Testing the harmonic approximation for a quadratic-plus-quartic potential in three dimensions

(a) A particle in three dimensions has H = −∇² + V with V = r⁴ + r²/4 (ħ²/2m = 1). E₀ is its lowest energy with angular momentum ℓ = 1. Let C be the estimate of E₀ from the harmonic approximation at the minimum of V. Prove or refute the claim E₀ ≥ C.
(b) As in (a), with V = 4r⁴ + r²/4.
(c) As in (a), with V = 9r⁴ + r²/4.

Bounds are rounded outwards (lower ones down, upper ones up). Gaps and percentages come from the rounded numbers as printed.

(a) Writing ψ = rYf(r), with Y a spherical harmonic, makes f a radial function in 5 dimensions, with ∇²f = f″ + 4f′/r and weight r⁴.

V is least at r = 0, where V ≈ (1/4)r², a 5-dimensional oscillator. So C = 5(1/2) = 5/2 = 2.5.

For real W(r), integrating ‖f′ + Wf‖² by parts gives H = A†A + U, with A = d/dr + W and U = V + div W − W², where div W = W′ + 4W/r (it is enough to treat f that vanish near r = 0). As A†A ≥ 0, E₀ ≥ inf U, and a number lies under U if the difference can be written with no negative term. With W = ar, U = r⁴ + (1/4 − a²)r² + 5a, and inf U is largest near a = 1.76. For W = 2r,
  div W = 10 and W² = 4r²
  U = r⁴ − 15r²/4 + 10
  U − 415/64 = r⁴ − 15r²/4 + 225/64 = (r² − 15/8)² ≥ 0
so E₀ ≥ 415/64 > 6.484. That exceeds C, so the claim is true here.

Upper bound. The mean energy of any trial state is at least E₀. The state f = e^(−ar²/2) has ⟨rⁿ⁺²⟩/⟨rⁿ⟩ = (n + 5)/(2a), and kinetic energy 5a/2. So ⟨H⟩ = 5a/2 + 35/(4a²) + 5/(8a), which has a minimum near a = 1.96, and a = 2 gives E₀ ≤ 5 + 35/16 + 5/16 = 15/2 = 7.5.

A more flexible state does better. Take f = (1 + r²/2)φ with φ = e^(−5r²/4), so that f′/φ = −5r³/4 − 3r/2. Averaging over the normalized φ², ⟨rⁿ⁺²⟩/⟨rⁿ⟩ = (n + 5)/5, so ⟨r²⟩ = 1, ⟨r⁴⟩ = 7/5, ⟨r⁶⟩ = 63/25 and ⟨r⁸⟩ = 693/125. Then
  norm = ⟨r⁴/4 + r² + 1⟩ = 7/20 + 1 + 1 = 47/20
  kinetic = ⟨25r⁶/16 + 15r⁴/4 + 9r²/4⟩ = 63/16 + 21/4 + 9/4 = 183/16
  potential = ⟨r⁸/4 + 17r⁶/16 + 5r⁴/4 + r²/4⟩ = 693/500 + 1071/400 + 7/4 + 1/4 = 12127/2000
and E₀ ≤ (183/16 + 12127/2000)/(47/20) = 17501/2350 < 7.448.

So 6.484 ≤ E₀ ≤ 7.448, a gap of 13% of the height above the bottom of the well. Numerically (uncertified) E₀ ≈ 7.4377. On the same scale the lower bound misses it by 13%, and the upper bounds 7.500 and 7.448 by 0.84% and 0.14%. C = 2.5 lies below the numerical E₀ by 66% of that scale.

(b) V is least at r = 0, where V ≈ (1/4)r², a 5-dimensional oscillator. So C = 5(1/2) = 5/2 = 2.5.

With W = ar, U = 4r⁴ + (1/4 − a²)r² + 5a, and inf U is largest near a = 2.74. For W = 3r,
  div W = 15 and W² = 9r²
  U = 4r⁴ − 35r²/4 + 15
  U − 61/6 = 4r⁴ − 35r²/4 + 29/6 = 4(r² − 35/32)² + 37/768 ≥ 0
so E₀ ≥ 61/6 > 10.166. That exceeds C, so the claim is true here.

Upper bound. The state f = e^(−ar²/2) has ⟨rⁿ⁺²⟩/⟨rⁿ⟩ = (n + 5)/(2a), and kinetic energy 5a/2. So ⟨H⟩ = 5a/2 + 35/a² + 5/(8a), which has a minimum near a = 3.06, and a = 3 gives E₀ ≤ 15/2 + 35/9 + 5/24 = 835/72 < 11.598.

A more flexible state does better. Take f = (1 + r²)φ with φ = e^(−2r²), so that f′/φ = −4r³ − 2r. Averaging over the normalized φ², ⟨rⁿ⁺²⟩/⟨rⁿ⟩ = (n + 5)/8, so ⟨r²⟩ = 5/8, ⟨r⁴⟩ = 35/64, ⟨r⁶⟩ = 315/512 and ⟨r⁸⟩ = 3465/4096. Then
  norm = ⟨r⁴ + 2r² + 1⟩ = 35/64 + 5/4 + 1 = 179/64
  kinetic = ⟨16r⁶ + 16r⁴ + 4r²⟩ = 315/32 + 35/4 + 5/2 = 675/32
  potential = ⟨4r⁸ + 33r⁶/4 + 9r⁴/2 + r²/4⟩ = 3465/1024 + 10395/2048 + 315/128 + 5/32 = 22685/2048
and E₀ ≤ (675/32 + 22685/2048)/(179/64) = 65885/5728 < 11.503.

So 10.166 ≤ E₀ ≤ 11.503, a gap of 12% of the height above the bottom of the well. Numerically (uncertified) E₀ ≈ 11.4929. On the same scale the lower bound misses it by 12%, and the upper bounds 11.598 and 11.503 by 0.91% and 0.088%. C = 2.5 lies below the numerical E₀ by 78% of that scale.

(c) V is least at r = 0, where V ≈ (1/4)r², a 5-dimensional oscillator. So C = 5(1/2) = 5/2 = 2.5.

With W = ar, U = 9r⁴ + (1/4 − a²)r² + 5a, and inf U is largest near a = 3.58. For W = 4r,
  div W = 20 and W² = 16r²
  U = 9r⁴ − 63r²/4 + 20
  U − 13 = 9r⁴ − 63r²/4 + 7 = 9(r² − 7/8)² + 7/64 ≥ 0
so E₀ ≥ 13. That exceeds C, so the claim is true here.

Upper bound. The state f = e^(−ar²/2) has ⟨rⁿ⁺²⟩/⟨rⁿ⟩ = (n + 5)/(2a), and kinetic energy 5a/2. So ⟨H⟩ = 5a/2 + 315/(4a²) + 5/(8a), which has a minimum near a = 4.00, and a = 4 gives E₀ ≤ 10 + 315/64 + 5/32 = 965/64 < 15.079.

A more flexible state does better. Take f = (1 + 3r²/2)φ with φ = e^(−21r²/8), so that f′/φ = −63r³/8 − 9r/4. Averaging over the normalized φ², ⟨rⁿ⁺²⟩/⟨rⁿ⟩ = 2(n + 5)/21, so ⟨r²⟩ = 10/21, ⟨r⁴⟩ = 20/63, ⟨r⁶⟩ = 40/147 and ⟨r⁸⟩ = 880/3087. Then
  norm = ⟨9r⁴/4 + 3r² + 1⟩ = 5/7 + 10/7 + 1 = 22/7
  kinetic = ⟨3969r⁶/64 + 567r⁴/16 + 81r²/16⟩ = 135/8 + 45/4 + 135/56 = 855/28
  potential = ⟨81r⁸/4 + 441r⁶/16 + 39r⁴/4 + r²/4⟩ = 1980/343 + 15/2 + 65/21 + 5/42 = 5655/343
and E₀ ≤ (855/28 + 5655/343)/(22/7) = 5865/392 < 14.962.

So 13.000 ≤ E₀ ≤ 14.962, a gap of 13% of the height above the bottom of the well. Numerically (uncertified) E₀ ≈ 14.9460. On the same scale the lower bound misses it by 13%, and the upper bounds 15.079 and 14.962 by 0.89% and 0.11%. C = 2.5 lies below the numerical E₀ by 83% of that scale.